Barta's bound for the Heisenberg model on an open chain of 8

For 8 spins 1/2, H = Σ Sᵢ·Sⱼ over 7 bonds: 1–2, 2–3, 3–4, 4–5, 5–6, 6–7, 7–8. Bound the lowest energy E with total Sᶻ = 0, and the step from E to the lowest energy with Sᶻ = 1.

Bounds are rounded outwards (lower ones down, upper ones up) unless marked “about”. Errors and the step's range come from the printed bounds.

Rotating the sublattice {1,3,5,7} by π about z (Marshall) makes every exchange element −1/2, so E ≥ min Hψ/ψ for any ψ > 0 on the 70 configurations with 4 spins down. By Lieb–Mattis the ground state has spin (4 − 4)/2 = 0, so E is its energy. If a counts antiparallel bonds, ψ = 1 has Hψ/ψ = 1.75 − a. As a is at most 7 and averages 7×2×4×4/(8×7) = 4, −5.25 ≤ E ≤ −2.250.

Take ψ = tᵃ with t = 1.42. Exchanging an antiparallel bond's spins adds −½t^(the change in a) to the diagonal energy. The worst configuration at each a:
a | configurations | down spins of the worst | Hψ/ψ
7 | 2 | {1,3,5,7} | −1.75 − ½(2t⁻¹ + 5t⁻²) ≥ −3.695
6 | 6 | {2,3,5,7} | −1.25 − ½(t + 1 + t⁻¹ + 3t⁻²) ≥ −3.557
5 | 18 | {1,4,5,7} | −0.75 − ½(t² + t + 1 + t⁻¹ + t⁻²) ≥ −3.569
4 | 18 | {2,3,6,7} | −0.25 − ½(2t² + 2t) ≥ −3.687
3 | 18 | {1,2,5,6} | 0.25 − ½(3t²) ≥ −2.775
2 | 6 | {3,4,5,6} | 0.75 − ½(2t²) ≥ −1.267
1 | 2 | {1,2,3,4} | 1.25 − ½(t²) ≥ 0.241
So E ≥ −3.695. Raising t worsens the row a = 4, and lowering it a = 7. Numerically, those values of a hold 9.4% and 27% of the true state's weight.

For comparison, H is the sum of the stars of 1 and 2 bonds around {1,3,5,7}, with the minima −(1 + 2)/4 and −(2 + 2)/4, so E ≥ −0.75 − 3×1 = −3.75.

The eigenvector certifies −3.37494 ≤ E ≤ −3.37493. Barta's and Rayleigh's bounds, each optimized, with parameters counted after symmetry and errors relative to that upper end:
  tᵃ (1 parameter): −3.692 (9.4%) and −3.242 (3.9%)
  a factor per bond (4 parameters): −3.565 (5.6%) and −3.328 (1.4%)
  + pairs at distance 2 (7 parameters): −3.562 (5.5%) and −3.353 (0.65%)
  + all pairs (12 parameters): −3.387 (0.36%) and −3.37490 (<0.001%)
Rayleigh's best t is about 1.756, and at its unrounded value Barta's bound is about −5.1.

With 3 spins down, such functions give [−2.9916, −2.9822]. So by them alone the singlet–triplet gap lies between −2.9916 + 3.3749 = 0.3833 and −2.9822 + 3.387 = 0.4048. That sector's eigenvector certifies [−2.98225, −2.98224], and the two eigenvectors narrow the difference to [0.39268, 0.3927].